Local energies for the quantum dimer model on a graph of ten sites and 18 bonds

The bonds ⟨ij⟩ are 1–2, 1–3, 2–3, 2–4, 3–4, 3–5, 3–6, 4–6, 4–7, 5–6, 5–8, 6–7, 6–8, 6–9, 7–9, 8–9, 8–10, 9–10. The states are the coverings of all sites by disjoint bonds. Each way of re-pairing two dimers has amplitude −t, and adds v to the energy of the covering that allows it. Enclose the lowest eigenvalue E₀ for
  (a) t = 1; v = −1
  (b) t = 3; v = −1
  (c) t = 1; v = 2

Bounds are rounded outwards (lower ones down, upper ones up). Percentages come from the rounded numbers as printed.

(a) No off-diagonal element is positive, so by Perron–Frobenius some ground state is nonnegative and has every symmetry. The amplitudes are ψ₁ on [1–2 3–4 5–6 7–9 8–10], ψ₂ on [1–2 3–4 5–8 6–7 9–10], ψ₃ on [1–2 3–5 4–6 7–9 8–10], ψ₄ on [1–2 3–5 4–7 6–8 9–10], ψ₅ on [1–2 3–5 4–7 6–9 8–10], ψ₆ on [1–2 3–6 4–7 5–8 9–10], ψ₇ on [1–3 2–4 5–6 7–9 8–10], ψ₈ on [1–3 2–4 5–8 6–7 9–10]. On the amplitudes, H acts as
  (Hψ)₁ = −2ψ₁ − ψ₃ − ψ₇
  (Hψ)₂ = −2ψ₂ − ψ₆ − ψ₈
  (Hψ)₃ = −ψ₁ − 2ψ₃ − ψ₅
  (Hψ)₄ = −2ψ₄ − ψ₅ − ψ₆
  (Hψ)₅ = −ψ₃ − ψ₄ − 2ψ₅
  (Hψ)₆ = −ψ₂ − ψ₄ − 2ψ₆
  (Hψ)₇ = −ψ₁ − ψ₇
  (Hψ)₈ = −ψ₂ − ψ₈
The row sums are −4, −4, −4, −4, −4, −4, −2, −2, so E₀ ≥ −4 (Gershgorin).

For any positive ψ, the lowest level is a weighted average of the entry-by-entry ratios Hψ/ψ, as the overlap of ψ with that nonnegative ground state shows. So the least ratio is a lower bound (Barta), while ⟨H⟩ is an upper bound. ψ = (5, 5, 7, 8, 8, 7, 2, 2) gives Hψ = (−19, −19, −27, −31, −31, −27, −7, −7), with ratios of about −3.8, −3.8, −3.86, −3.875, −3.875, −3.86, −3.5, −3.5. The least gives E₀ ≥ −31/8 = −3.875, and ⟨H⟩ = (−95 − 95 − 189 − 248 − 248 − 189 − 14 − 14)/(25 + 25 + 49 + 64 + 64 + 49 + 4 + 4) = −273/71 ≤ −3.8450.

ψ = (45, 45, 67, 79, 79, 67, 16, 16) gives Hψ = (−173, −173, −258, −304, −304, −258, −61, −61), with ratios of about −3.84, −3.84, −3.85, −3.85, −3.85, −3.85, −3.81, −3.81. The least gives E₀ ≥ −258/67 ≥ −3.8508, and ⟨H⟩ = (−7785 − 7785 − 17286 − 24016 − 24016 − 17286 − 976 − 976)/(2025 + 2025 + 4489 + 6241 + 6241 + 4489 + 256 + 256) ≤ −3.8477.

Hence −3.8508 ≤ E₀ ≤ −3.8477, a gap of 0.17% of the trial energy's depth below the best unsymmetrized configuration (at −2). Numerically (uncertified) E₀ ≈ −3.84776, so the lower bound has 98% of the slack.

(b) Now
  (Hψ)₁ = −2ψ₁ − 3ψ₃ − 3ψ₇
  (Hψ)₂ = −2ψ₂ − 3ψ₆ − 3ψ₈
  (Hψ)₃ = −3ψ₁ − 2ψ₃ − 3ψ₅
  (Hψ)₄ = −2ψ₄ − 3ψ₅ − 3ψ₆
  (Hψ)₅ = −3ψ₃ − 3ψ₄ − 2ψ₅
  (Hψ)₆ = −3ψ₂ − 3ψ₄ − 2ψ₆
  (Hψ)₇ = −3ψ₁ − ψ₇
  (Hψ)₈ = −3ψ₂ − ψ₈
The row sums are −8, −8, −8, −8, −8, −8, −4, −4, so E₀ ≥ −8.

ψ = (11, 11, 15, 17, 17, 15, 5, 5) gives Hψ = (−82, −82, −114, −130, −130, −114, −38, −38), with ratios of about −7.45, −7.45, −7.6, −7.65, −7.65, −7.6, −7.6, −7.6. The least gives E₀ ≥ −130/17 ≥ −7.6471, and ⟨H⟩ = (−902 − 902 − 1710 − 2210 − 2210 − 1710 − 190 − 190)/(121 + 121 + 225 + 289 + 289 + 225 + 25 + 25) = −1253/165 ≤ −7.5939.

ψ = (37, 37, 52, 60, 60, 52, 17, 17) gives Hψ = (−281, −281, −395, −456, −456, −395, −128, −128), with ratios of about −7.59, −7.59, −7.60, −7.6, −7.6, −7.60, −7.53, −7.53. The least gives E₀ ≥ −38/5 = −7.6, and ⟨H⟩ = (−10397 − 10397 − 20540 − 27360 − 27360 − 20540 − 2176 − 2176)/(1369 + 1369 + 2704 + 3600 + 3600 + 2704 + 289 + 289) ≤ −7.5952.

Hence −7.6 ≤ E₀ ≤ −7.5952, a gap of 0.086% of the trial energy's depth below the best unsymmetrized configuration (at −2). Numerically E₀ ≈ −7.59524, so the lower bound has over 99% of the slack.

(c) Now
  (Hψ)₁ = 4ψ₁ − ψ₃ − ψ₇
  (Hψ)₂ = 4ψ₂ − ψ₆ − ψ₈
  (Hψ)₃ = −ψ₁ + 4ψ₃ − ψ₅
  (Hψ)₄ = 4ψ₄ − ψ₅ − ψ₆
  (Hψ)₅ = −ψ₃ − ψ₄ + 4ψ₅
  (Hψ)₆ = −ψ₂ − ψ₄ + 4ψ₆
  (Hψ)₇ = −ψ₁ + 2ψ₇
  (Hψ)₈ = −ψ₂ + 2ψ₈
The row sums are 2, 2, 2, 2, 2, 2, 1, 1, so E₀ ≥ 1.

ψ = (3, 3, 2, 2, 2, 2, 5, 5) gives Hψ = (5, 5, 3, 4, 4, 3, 7, 7), with ratios of about 1.67, 1.67, 1.5, 2, 2, 1.5, 1.4, 1.4. The least gives E₀ ≥ 7/5 = 1.4, and ⟨H⟩ = (15 + 15 + 6 + 8 + 8 + 6 + 35 + 35)/(9 + 9 + 4 + 4 + 4 + 4 + 25 + 25) = 32/21 ≤ 1.5239.

ψ = (10, 10, 6, 4, 4, 6, 19, 19) gives Hψ = (15, 15, 10, 6, 6, 10, 28, 28), with ratios of about 1.5, 1.5, 1.67, 1.5, 1.5, 1.67, 1.47, 1.47. The least gives E₀ ≥ 28/19 ≥ 1.4736, and ⟨H⟩ = (150 + 150 + 60 + 24 + 24 + 60 + 532 + 532)/(100 + 100 + 36 + 16 + 16 + 36 + 361 + 361) = 766/513 ≤ 1.4932.

Hence 1.4736 ≤ E₀ ≤ 1.4932, a gap of 3.9% of the trial energy's depth below the best unsymmetrized configuration (at 2). Numerically E₀ ≈ 1.4915, so the lower bound has 91% of the slack.